Zero-point energy of FZnI with the exact kinetic energy

In FZnI, let ρ₁ and ρ₂ be the vectors from the central Zn to F and I, in units of 1.756 and 2.411 Å, and θ the angle between them. Put uᵢ = 1/|ρᵢ|, zᵢ = 1 − uᵢ and d = cos θ + 1. With the commonest isotopes and the centre of mass removed, in cm⁻¹,

H = −0.2878∇₁² − 0.02285∇₂² − (0.2924∇₁ + 0.213∇₂)² + V₁ + V₂ + (0.2878u₁² + 0.02285u₂²)(36800d + 6300d²) + W,
V₁ = 290000z₁² − 332000z₁³ + 9000000z₁⁶,
V₂ = 264000z₂² − 401000z₂³ + 30000000z₂⁶,
W = −1500z₁z₂.

The potential was fitted to B3LYP/def2-TZVPP gradients near equilibrium, except for the sixth powers, which were added to keep each Vᵢ above most of its quadratic term. The rounded numbers define H. Bound the lowest of its levels E₀ ≤ E₁ ≤ … with zero angular momentum. All claims are about this model, not about experiment.

Bounds, including any figure marked "at least", are rounded outwards (lower ones down, upper ones up), and the coefficients of inequalities in the safe direction. Gaps and percentages come from the printed bounds.

Three steps lead to a solvable operator below H. The term with the sum of gradients is the central Zn atom's kinetic energy, which is nonnegative and is dropped. By Sturm's theorem V₁ ≥ 237000z₁² and V₂ ≥ 219000z₂². And completing squares, −1500z₁z₂ ≥ −406z₁² − 1390z₂².

At zero angular momentum ψ depends only on the lengths ρᵢ and on c = cos θ, and on ρ₁ρ₂ψ each −∇ᵢ² acts as −∂²/∂ρᵢ² + uᵢ²L², with L² = −∂_c(1 − c²)∂_c. What is left therefore separates, since both bonds see the same angular operator L² + 36800d + 6300d². Its lowest levels λ are at least 270.96 and 813.57, as found in Legendre polynomials with the potential among high degrees replaced by its minimum.

Each bond is then a Kratzer problem k(−∂²/∂ρ² + λu²) + Dz², with levels D(1 − g/n²) for g = D/k and n = v + ½ + √(g + λ + ¼), v = 0, 1, …. For Zn–F, k = 0.2878 and D = 237000 − 406 = 236594, so g ≈ 822078 and the lowest has n − √g ≈ 0.649549 and an energy of at least 338.62. For Zn–I, k = 0.02285 and D = 219000 − 1390 = 217610, so g ≈ 9523410 and the lowest has n − √g ≈ 0.543942 and an energy of at least 76.69. Adding the two bonds' energies at the same λ, for quanta (v₁, v₂, angular), gives E₀ ≥ 415.31 from (0, 0, 0), E₁ ≥ 556.19 from (0, 1, 0), E₂ ≥ 583.4 from (0, 0, 1) and E₃ ≥ 696.94 from (0, 2, 0) (200 ms).

That bound on E₀ is 153 under the best upper bound below, or 27% of E₀. In the best trial state below (uncertified), the central atom's kinetic energy accounts for 97 of it, the lowered stretching curves for 40 and the cross terms for 1; the other 15 is gained by relaxing the state.

Temple's inequality needs a bound on E₁ above E₀ ≈ 568.0, and 556.19 is below it. Call the separable operator H₀. The levels of H₀ + t(H − H₀) rise with t, so a lower bound at one t holds at all larger t, and for H. If at some t a level's Ritz value is under the known bound on the next, Lehmann's method bounds that level and all lower ones from below. Starting from the separable state (0, 2, 0), with 520 functions (19 s):

t | known | Ritz value of the level beneath, at this t | new bounds
0.44 | E₃ ≥ 696.94 | 685.2 | E₂ ≥ 685.1, E₁ ≥ 680.7

Now take ρ₁^882.2 exp(−881ρ₁) ρ₂^1968.2 exp(−1967ρ₂) (1 − cos θ)^200 times a polynomial in ρ₁, ρ₂ and cos θ. All integrals are rational multiples of its norm (2.7 s). The Ritz energy ε is an upper bound, and with E₁ ≥ 680.7 and the variance σ², Temple's lower bound is ε − σ²/(680.7 − ε), provided that the denominator is positive.

degree | functions | ε | σ² | Temple's bound | gap/E₀
0 | 1 | 576 | 6705 | 511 | 11%
2 | 10 | 568.3 | 350.7 | 565.1 | 0.56%
4 | 35 | 568.03 | 14.77 | 567.89 | 0.025%
6 | 84 | 568.0213 | 0.5114 | 568.0166 | 0.00083%
8 | 165 | 568.02105 | 0.01479 | 568.02091 | 2.5×10⁻⁵%
10 | 286 | 568.021044 | 0.0003588 | 568.021040 | 7.0×10⁻⁷%

So 568.021040 ≤ E₀ ≤ 568.021044 for FZnI. The harmonic frequencies of this H are 667.96, 243.45, 113.77 and 113.77, and half their sum, 569.475, is too high by at least 1.4. The best state has ⟨z₁⟩ = 0.00243, ⟨z₂⟩ = 0.00112 and ⟨d⟩ = 0.0050, uncertified.

Gaps and ratios use the printed bounds unless stated. Intermediate decimals and uncertified values are each rounded from full precision, but the half sum and the gain from relaxing use the printed ones. The final lower bound is the row of degree 10.